Bose–Hubbard model on the Union Jack lattice at filling 2

Each site of the infinite Union Jack lattice (a square lattice of A sites, with a B site in every square joined to its corners) holds any number of bosons, n = b†b. An A site (1/2 of all) has 4 square bonds and 4 diagonal bonds, and a B site has 4 diagonal bonds.
H = −Σ_square K_ij − 2 Σ_diagonal K_ij + Σ u_i, with K_ij = b_i†b_j + h.c. and u = 50n(n − 1), to which B sites add 30n.
Bound e, the lowest energy per site at mean density ⟨n⟩ = 2.

Bounds and percentage ranges are rounded outwards (lower ends down, upper ends up). Gaps and other percentages come from the printed numbers.

Anderson's bound writes H as a sum of overlapping cluster Hamiltonians h, each at least its lowest level. A chemical potential handles the density: replacing u by v = u − 174n shifts e by −348. Each h conserves N = Σ n, so small N can be diagonalized (levels at or near the minimum are rounded down, to certified floors). For the tail of large N, h is bounded by a sum of one-site floors, since ±K_ij ≤ n_i + n_j.
A square bond has h = −K₁₂ + (1/12)(v₁ + v₂). On |2, 2⟩, |3, 1⟩, |4, 0⟩ (symmetrized) it is [−124/3, −2√3, 0; −2√3, −33, −2; 0, −2, −8]. For N = 0…6 the lowest levels are 0, −15.5, −29.455, −37.326, −42.5988, −42.567, −39.315. For whole n the floor is (25/6)n² − (59/3)n ≥ 9n − 48.5 on each end, so h ≥ 9N − 97, which is at least −34 from N = 7 on.
A diagonal bond, from A to B, has h = −2K₁₂ + (1/6)v₁ + ¼v₂. For N = 0…5 the lowest levels are 0, −36.531, −65.754, −80.985, −90.5621, −87.698. For whole n the floor is (25/3)n² − (118/3)n ≥ 20n − 104 on A and 12.5n² − 50.5n ≥ 20n − 99 on B, so h ≥ 20N − 203, which is at least −83 from N = 6 on.
So e ≥ 348 − 42.5988 + 2 × (−90.5621) ≥ 124.277.

Trial states bound e from above. The best Gutzwiller product of one-site states that was found has probabilities P(0), P(1), … ≈ <0.001, 0.017, 0.936, 0.047, <0.001, … with |⟨b⟩| = 0.54 on A, and <0.001, 0.040, 0.950, 0.010, <0.001, … with |⟨b⟩| = 0.45 on B. From its unrounded amplitudes, on-site energy 132.4089 and hopping −2.5438 give e ≤ 129.866. Products of clusters of 2 sites, holding 1/4 of the diagonal bonds, give 129.664. Those of 3 sites, holding 1/6 of the square bonds and 1/3 of the diagonal bonds, give 129.566. Those of 4 sites, holding 1/4 of the square bonds and 1/2 of the diagonal bonds, give 129.379. A pair gas starts from n = 2 everywhere, with energy 130. Exciting a bond to the normalized first-order correction to its two sites costs Δ = 100 and 83.49, with matrix element τ = 2√3 and 6.636 on square and diagonal bonds. Let ψ be the square root of a distribution that excites disjoint bonds with weight y² each, y = 0.033 and 0.076. As ψ ≥ 0 and no off-diagonal element of H is positive, other hops can be dropped, and a bond that is excited with probability w adds at most w(Δ − 2τ/y). The monomer–dimer recursion gives w ≥ 0.001033 and 0.005530. With 1 and 2 bonds per site that adds at most −1.121, so e ≤ 128.879.

In the table, a cluster's bonds first have equal weights within a class, each with its share of its ends. Then each u, n and bond gets its own weight. The chemical potential is optimized for every entry. Sectors up to the listed N are certified one by one, on symmetric states, which hold the lowest level by Perron–Frobenius. Gaps from the reweighted bounds to 128.879 are relative to T = 2.15, the size of the retained hopping energy in the pair gas.
clusters | sites | N ≤ | states in the largest sector | e ≥ (equal) | e ≥ (reweighted) | gap | seconds
bonds | 2, 2 | 24 | 25 | 124.280 | 124.368 | 210% | 0.3
triangles | 3 | 11 | 42 | 126.311 | 126.311 | 119% | 0.1
two triangles on one bond | 4, 4 | 14 | 372 | 126.897 | 127.141 | 81% | 1

Once averaged over the lattice's symmetries, a state has the same ⟨n⟩, ⟨u⟩ and ⟨K⟩ throughout each class, and reweighting exploits that. The optimum of the equally weighted two triangles on one bond has these uncertified averages:
part | averages | its best share of the class's u or K
α: 2 A sites of degree 3 | ⟨n⟩ = 2.04, ⟨u⟩ = 110.36 | 0.01
β: 2 B sites of degree 2 | ⟨n⟩ = 1.96, ⟨u⟩ = 156.92 | <0.01
1 square bond α–α | ⟨K⟩ = 1.36 | 0.01
4 diagonal bonds α–β | ⟨K⟩ = 1.38 | 0.01
γ: 2 A sites of degree 2 | ⟨n⟩ = 2.02, ⟨u⟩ = 106.80 | 0.51
δ: 1 A site of degree 3 | ⟨n⟩ = 2.04, ⟨u⟩ = 110.80 | 0.48
ε: 1 B site of degree 3 | ⟨n⟩ = 1.98, ⟨u⟩ = 159.61 | 1.00
2 square bonds γ–δ | ⟨K⟩ = 1.42 | 0.99
2 diagonal bonds γ–ε | ⟨K⟩ = 1.30 | 0.63
1 diagonal bond δ–ε | ⟨K⟩ = 1.35 | 0.36
After reweighting, ⟨u⟩ = 107.21 on A sites, ⟨u⟩ = 159.49 to 159.93 on B sites, ⟨K⟩ = 1.24 on square bonds and ⟨K⟩ = 1.30 on diagonal bonds. Leaving the weights of n, of u or of the bonds unoptimized gives 126.916, 126.909 or 126.925. With all weights free, also making equivalent sites agree on every P(n) up to n = 5 gives 127.142. Thus 127.142 ≤ e ≤ 128.879, and the Gutzwiller bound is too high by 45% to 127% of T.

With the hopping scaled by s, using reweighted two triangles on one bond:
s | e ≥ | Gutzwiller e ≤ | its largest |⟨b⟩|
1/4 | 129.855 | 130.000 | 0
1/2 | 129.377 | 130.000 | 0
3/4 | 128.494 | 130.000 | 0
5/4 | 125.275 | 128.672 | 0.87
3/2 | 122.918 | 126.694 | 1.01
2 | 117.042 | 121.406 | 1.15
As e is concave in s, the true hopping energy at s = 1 is at least (117.042 − 128.879)/1 = −11.837 and at most (128.879 − 129.855)/0.75 < −1.301.